A one-dimensional mixture of one Bose gas and two Fermi gases with contact repulsion

Spinless particles fill an infinite line, with ħ = 1, total density 1 and pair potentials λc δ(x − x′). We bound the ground-state energy per particle, E, at λ = 0.05, 0.2, 1 and 2.

Species | Density | Mass | c with A | c with B | c with C
A (boson) | 0.1 | 1 | 4 | 3 | 1
B (fermion) | 0.8 | 1 | 3 | – | 4
C (fermion) | 0.1 | 1 | 1 | 4 | –

Bounds on E and e(γ) are rounded outwards (lower ones down, upper ones up). Gaps come from the printed numbers.

A Lieb–Liniger gas of density n, inverse mass μ and coupling g has the energy density μn³e(γ)/2, with γ = g/(μn). Here e rises from γ at weak coupling to π²/3, and is enclosed from its integral equation, at the unrounded γ. The lowest state of any symmetry is bosonic, so this is a lower bound for any set of species that share μ and g. Split H into such pieces, where the μ's of those that hold a species add to at most its 1/mass, and the g's of those that hold a pair to at most its λc. The pieces' energies add to a lower bound. Like fermions never meet, so their coupling counts as ∞.

λ | Piece | n | μ | g | γ | e(γ) ≥ | Energy
0.05 | ABC | 1 | 0.0044 | 0.05 | 11.4 | 2.3987 | 0.00528
0.05 | AB | 0.9 | 0.005 | 0.1 | 22.2 | 2.7730 | 0.00505
0.05 | BC | 0.9 | 0.0075 | 0.15 | 22.2 | 2.7730 | 0.00758
0.05 | A | 0.1 | 0.9906 | 0.05 | 0.505 | 0.36888 | 0.00018
0.05 | B | 0.8 | 0.9831 | ∞ | ∞ | 3.2898 | 0.82796
0.05 | C | 0.1 | 0.9881 | ∞ | ∞ | 3.2898 | 0.00163
So E ≥ 0.8476.
0.2 | ABC | 1 | 0.018 | 0.2 | 11.1 | 2.3836 | 0.0215
0.2 | AB | 0.9 | 0.02 | 0.4 | 22.2 | 2.7730 | 0.0202
0.2 | BC | 0.9 | 0.03 | 0.6 | 22.2 | 2.7730 | 0.0303
0.2 | A | 0.1 | 0.962 | 0.2 | 2.08 | 1.0774 | 0.0005
0.2 | B | 0.8 | 0.932 | ∞ | ∞ | 3.2898 | 0.7849
0.2 | C | 0.1 | 0.952 | ∞ | ∞ | 3.2898 | 0.0016
So E ≥ 0.859.
1 | ABC | 1 | 0.089 | 1 | 11.2 | 2.391 | 0.106
1 | AB | 0.9 | 0.099 | 2 | 22.4 | 2.777 | 0.100
1 | BC | 0.9 | 0.15 | 3 | 22.2 | 2.773 | 0.152
1 | A | 0.1 | 0.812 | 1 | 12.3 | 2.451 | 0.001
1 | B | 0.8 | 0.662 | ∞ | ∞ | 3.289 | 0.557
1 | C | 0.1 | 0.761 | ∞ | ∞ | 3.289 | 0.001
So E ≥ 0.91.
2 | ABC | 1 | 0.18 | 2 | 11.1 | 2.383 | 0.214
2 | AB | 0.9 | 0.2 | 4 | 22.2 | 2.773 | 0.202
2 | BC | 0.9 | 0.3 | 6 | 22.2 | 2.773 | 0.303
2 | A | 0.1 | 0.62 | 2 | 32.3 | 2.918 | 0.001
2 | B | 0.8 | 0.32 | ∞ | ∞ | 3.289 | 0.269
2 | C | 0.1 | 0.52 | ∞ | ∞ | 3.289 | 0.001
So E ≥ 0.99.

From above, a group of species shares one Lieb–Liniger wavefunction, with μ averaged over its particles and g over its pairs. Groups that overlap are independent, and add the mean field λc n n′ for each two of their species. Separate domains divide the line; n is then the density inside one, and its energy is weighted by its share.

λ | Group | Domain (share) | n | μ | g | γ | e(γ) ≤ | Energy
0.05 | A | 1 (1) | 0.1 | 1 | 0.2 | 2.00 | 1.0504 | 0.00053
0.05 | B | 1 (1) | 0.8 | 1 | ∞ | ∞ | 3.2899 | 0.84221
0.05 | C | 1 (1) | 0.1 | 1 | ∞ | ∞ | 3.2899 | 0.00164
Mean field adds 0.02850, so E ≤ 0.8729.
0.2 | A | 1 (1) | 0.1 | 1 | 0.8 | 8.00 | 2.147 | 0.0011
0.2 | B | 1 (1) | 0.8 | 1 | ∞ | ∞ | 3.290 | 0.8422
0.2 | C | 1 (1) | 0.1 | 1 | ∞ | ∞ | 3.290 | 0.0016
Mean field adds 0.1140, so E ≤ 0.959.
1 | A | 1 (0.13) | 10/13 | 1 | 4 | 5.20 | 1.8013 | 0.0533
1 | C | 1 (0.13) | 10/13 | 1 | ∞ | ∞ | 3.2899 | 0.0973
1 | B | 2 (0.87) | 80/87 | 1 | ∞ | ∞ | 3.2899 | 1.1127
Mean field adds 0.0769, so E ≤ 1.35.
2 | A | 1 (0.15) | 2/3 | 1 | 8 | 12.0 | 2.435 | 0.054
2 | C | 1 (0.15) | 2/3 | 1 | ∞ | ∞ | 3.290 | 0.073
2 | B | 2 (0.85) | 16/17 | 1 | ∞ | ∞ | 3.290 | 1.166
Mean field adds 0.133, so E ≤ 1.43.

Method | λ = 0.05 | λ = 0.2 | λ = 1 | λ = 2
E ≥, pieces of one species (0.02 s per λ) | 0.8443 | 0.844 | 0.84 | 0.84
E ≥, pieces of up to two species (0.05 s) | 0.8471 | 0.856 | 0.90 | 0.96
E ≥, pieces of up to three species (0.07 s) | 0.8476 | 0.859 | 0.91 | 0.99
E ≤, all independent | 0.8729 | 0.959 | 1.42 | 1.99
E ≤, one group | 1.6450 | 1.645 | 1.65 | 1.65
E ≤, all apart | 1.2946 | 1.380 | 1.52 | 1.58
E ≤, best grouping | 0.8729 | 0.959 | 1.35 | 1.43
best gap/upper bound | 2.9% | 10% | 33% | 31%